Bound states of a waveguide link with two leads

· · · · A · B · C
· · · · D E F G H
· · ↑ · · I · · ·
· · J K L M · · ·
· N O P · Q · · ·
· R S · · T · · ·
← U · · · · · · ·

The lettered columns are 3, 5, 3, 5, 3, 5, 5 and 5 wide, and the rows, from the top, 5, 3, 3, 5, 3, 5 and 3 high. Each arrow continues its row or column to infinity. With hard walls, bound the eigenvalues λₙ of −∇² below the continuum.

Bounds are rounded outwards (lower ones down, upper ones up). Gaps and binding energies come from the printed numbers.

The leads are 3 and 5 wide, so the continuum's edge is π²/25 = 0.3947842. Hersch's method gives each shared border its own number p, and adds p∫ψ² over that border to the energy on one side and −p∫ψ² on the other, which changes nothing in total. Each piece then separates into intervals with these Robin coefficients at their ends (∞ at walls), and λ₁ is at least the lowest piece's level. The table gives each interval's two coefficients and its ground state, with rounded constants and coordinates measured within the piece, and adds up the exact levels, each rounded down.

piece | x ends: ground state | y ends: ground state | level ≥
A | (∞, ∞): sin(πx/5) | (−0.47, ∞): sinh(0.461(5−y)) | 0.394 − 0.213 = 0.181
B | (∞, ∞): sin(πx/5) | (−0.47, ∞): sinh(0.461(5−y)) | 0.394 − 0.213 = 0.181
C | (∞, ∞): sin(πx/5) | (−0.47, ∞): sinh(0.461(5−y)) | 0.394 − 0.213 = 0.181
D | (∞, −0.58): sinh(0.576x) | (∞, 0.47): sin(0.717y) | −0.333 + 0.514 = 0.181
E | (0.58, 0.57): cos(0.543x − 0.82) | (−0.44, ∞): sinh(0.337(3−y)) | 0.294 − 0.114 = 0.180
F | (−0.57, 0.95): sinh(0.569(5−x) + 0.69) | (∞, 0.47): sin(0.717y) | −0.324 + 0.514 = 0.190
G | (−0.95, 0.58): cosh(0.950(5−x) + 0.71) | (∞, ∞): sin(πy/3) | −0.903 + 1.096 = 0.193
H | (−0.58, ∞): sinh(0.576(5−x)) | (∞, 0.47): sin(0.717y) | −0.333 + 0.514 = 0.181
I | (∞, ∞): sin(πx/3) | (−0.95, 0.44): cosh(0.952(3−y) + 0.50) | 1.096 − 0.907 = 0.189
J | (∞, 0.16): sin(0.392x) | (−0.07, 0.46): sin(0.165(5−y) + 0.34) | 0.153 + 0.027 = 0.180
K | (−0.16, 0.46): sin(0.142(3−x) + 0.30) | (0.18, ∞): sin(0.399(5−y)) | 0.020 + 0.159 = 0.179
L | (−0.46, 0.35): cosh(0.461(5−x) + 0.99) | (∞, ∞): sin(πy/5) | −0.213 + 0.394 = 0.181
M | (−0.35, ∞): sinh(0.130(3−x)) | (0.95, 0.95): sin(0.451y + 0.44) | −0.017 + 0.203 = 0.186
N | (∞, −0.44): sinh(0.337x) | (0.03, ∞): sin(0.542(3−y)) | −0.114 + 0.293 = 0.179
O | (0.44, 0.29): cos(0.330x − 0.93) | (0.16, 0.07): cos(0.266y − 0.54) | 0.108 + 0.070 = 0.178
P | (−0.29, ∞): sin(0.205(3−x)) | (∞, −0.18): sin(0.374y) | 0.042 + 0.139 = 0.181
Q | (∞, ∞): sin(πx/3) | (0.95, −0.95): exp(0.95y) | 1.096 − 0.903 = 0.193
R | (∞, −0.19): sin(0.363x) | (0.71, −0.03): sin(0.226y + 0.31) | 0.131 + 0.051 = 0.182
S | (0.19, ∞): sin(0.402(5−x)) | (∞, −0.16): sin(0.152y) | 0.161 + 0.023 = 0.184
T | (∞, ∞): sin(πx/3) | (∞, −0.95): sinh(0.950y) | 1.096 − 0.903 = 0.193
U | (0.96, ∞): sin(0.813(3−x)) | (∞, −0.71): sinh(0.687y) | 0.660 − 0.473 = 0.187

The lead at U, with p = −0.96, has π²/9 − 0.96² ≥ 0.175 and the lead at J, with p = −0.46, has π²/25 − 0.46² ≥ 0.183. So λ₁ ≥ 0.175.

Cutting off a lead 1.5 widths down with a Robin wall of coefficient κ leaves a tail that costs at least its threshold minus κ². So λₙ is at least the smaller of that and the cut region's n-th level, which finite elements bound by Lehmann–Goerisch. The same functions, with tails that decay at the rate κ, give upper bounds. Binding is the edge minus the upper bound.

n | widest lead's κ | lower | upper | binding/edge | gap/binding
1 | 0.4322 | 0.207876 | 0.207879 | 47.3% | 0.0016%
2 | 0.2919 | 0.309529 | 0.309532 | 21.6% | 0.0035%

Neumann cuts at the arrows' tails (Robin ones in narrower leads) leave level 3 at or above 0.4445, so exactly two levels lie below the edge. The maps give the trial probabilities in percent (uncertified), with the sign of ψ, or ± where both signs matter.

n = 1, with 1% in the leads:
 ·  ·  · <1  · <1  · <1
 ·  ·  · <1 <1 <1 <1 <1
 ·  ·  ·  · <1  ·  ·  ·
 · 32 13  1 <1  ·  ·  ·
 2 29  4  · <1  ·  ·  ·
 4 14  ·  · <1  ·  ·  ·
<1  ·  ·  ·  ·  ·  ·  ·

n = 2, with 3% in the leads (rounding makes the sum 98%):
  ·   ·   ·  <1   ·  <1   ·  <1
  ·   ·   ·  <1  <1  <1  <1  <1
  ·   ·   ·   ·  <1   ·   ·   ·
  · −18 −13  −3  <1   ·   ·   ·
 +4 +10  −1   ·  <1   ·   ·   ·
+13 +33   ·   ·  <1   ·   ·   ·
 <1   ·   ·   ·   ·   ·   ·   ·